Lowest energy at 6 flux quanta per cell in a square lattice with plane group p4mm

A spinless charge in the infinite plane has H = (−i∇ − A)² + V, with

V = −0.6 C₁ + 0.4 C₂
C₁ = cos x + cos y
C₂ = cos 3x cos y + cos x cos 3y

Lengths are in units of a/2π and energies of (2πħ/a)²/2m, for a square of side a. Reciprocal vectors G = (h, j) have integer entries, and |G|² = h² + j². The field B = curl A is uniform, and B times the cell's area is 2π × 6. Bound the bottom E₀ of the spectrum.

Bounds are rounded outwards (lower ones down, upper ones up) unless marked ≈, and the factors exp(−X/2) and √(1 − exp(−X)) below are rounded up. Percentages come from the printed numbers.

The cell's area is 4π², so B ≈ 0.9549297, and without V the Landau levels are (2n + 1)B. Term by term V ≥ −(0.6×2 + 0.4×2) = −2, and subdividing the cell proves V ≥ v = −1.25. Hence E₀ ≥ B + v ≥ −0.296. By the diamagnetic inequality, E₀ is also at least its value with no field, which plane waves put above −0.323. To mix the two, let K = (−i∇ − A)² ≥ B and write H = 0.8K + (0.2K + V). The bracket is at least the bottom of −0.2∇² + V, which plane waves put above −0.721. So E₀ ≥ 0.8B − 0.721 ≥ 0.042, better than either.

Let P project on the lowest Landau level. It turns a wave exp(iG·r) into exp(−X/2) times a unitary, with X = |G|²/2B. These are the waves of V and V²:

wave | G² | sum of coefficients' sizes ≤ | X | exp(−X/2) ≤
C₁ | 1 | 2 | 0.524 | 0.770
C₂ | 10 | 2 | 5.24 | 0.073
C₃ = cos x cos y | 2 | 1 | 1.047 | 0.593
C₄ = cos 2x + cos 2y | 4 | 2 | 2.094 | 0.351
C₅ = cos 2x cos y + cos x cos 2y | 5 | 2 | 2.618 | 0.271
C₆ = cos 2x cos 2y | 8 | 1 | 4.19 | 0.124
C₇ = cos 3x + cos 3y | 9 | 2 | 4.71 | 0.095
C₈ = cos 3x cos 2y + cos 2x cos 3y | 13 | 2 | 6.81 | 0.034
C₉ = cos 4x cos y + cos x cos 4y | 17 | 2 | 8.90 | 0.012
C₁₀ = cos 4x cos 2y + cos 2x cos 4y | 20 | 2 | 10.5 | 0.006
C₁₁ = cos 4x cos 4y | 32 | 1 | 16.8 | 0.001
C₁₂ = cos 6x + cos 6y | 36 | 2 | 18.8 | 0.001
C₁₃ = cos 6x cos 2y + cos 2x cos 6y | 40 | 2 | 20.9 | 0.001

So ‖PVP‖ ≤ 1.2×0.77 + 0.8×0.073 = 0.9824. Each wave leaks out of the level with amplitude √(1 − exp(−X)), so the squared coupling to higher levels is at most (1.2×0.639 + 0.8×0.998)² ≤ 2.45. It's also at most ‖PV²P‖, and
V² = 0.44 + 0.72 C₃ + 0.22 C₄ − 0.24 C₅ + 0.08 C₆ − 0.24 C₇ − 0.24 C₈ − 0.24 C₉ + 0.08 C₁₀ + 0.08 C₁₁ + 0.04 C₁₂ + 0.04 C₁₃
makes that at most 0.44 + 0.72×0.593 + 0.44×0.351 + 0.48×0.271 + 0.08×0.124 + 0.48×0.095 + 0.48×0.034 + 0.48×0.012 + 0.16×0.006 + 0.08×0.001 + 0.08×0.001 + 0.08×0.001 ≤ 1.24. The two blocks of H are at least B − 0.9824 ≥ −0.0275 and 3B + v ≥ 1.6147. The 2×2 matrix with that diagonal and squared coupling 1.24 gives E₀ ≥ −0.590, which is no improvement. From above, the level's Gaussian state damps each wave by exp(−X). Centred at (0, 0)π, where C₁ ≈ 2.00 and C₂ ≈ 2.00, it gives E₀ ≤ 0.249.

The unitaries for (1, 0) and (0, 1) commute up to exp(±2πi × 1/6), so they reduce to 6×6 clock and shift matrices, times phases exp(iθ₁) and exp(iθ₂). Now let P keep N levels. At each θ, Ritz's method gives an upper bound. Any E < (2N + 1)B + v is a lower one if no eigenvalue falls below it on subtracting [PV²P − (PVP)²]/[(2N + 1)B + v − E] (Schur). The best state's energy is stationary in θ, so a grid of half-spacing δ misses it by at most ½Σ|V(G)|(|h| + |j|)²δ² ≈ 7.00δ², an allowance that the lower bounds include.

N | (2N + 1)B + v | E₀ ≥ | E₀ ≤ | width/(B − E₀) | allowance for θ | time
1 | 1.61 | 0.108 | 0.241 | 17% | 0.00066 | 1.4 s
2 | 3.52 | 0.171 | 0.200 | 3.8% | 0.00066 | 1.3 s
4 | 7.34 | 0.185 | 0.197 | 1.6% | 0.00066 | 1.7 s
8 | 14.98 | 0.18890 | 0.18978 | 0.11% | 7.3×10⁻⁵ | 9.5 s
14 | 26.44 | 0.189014 | 0.189095 | 0.011% | 7.3×10⁻⁵ | 33 s

So 0.189014 ≤ E₀ ≤ 0.189095, and the lattice lowers the energy by between 0.765834 and 0.765916. The lowest level's upper bound alone finds 93% of the proved 0.765834. At other fields:

flux quanta | B | E₀ | B − E₀
0 | 0 | [−0.323, −0.322] | [0.322, 0.323]
3 | 0.4775 | [−0.139, −0.135] | [0.612, 0.617]
6 | 0.9549297 | [0.189014, 0.189095] | [0.765834, 0.765916]
12 | 1.9099 | [1.033, 1.036] | [0.873, 0.877]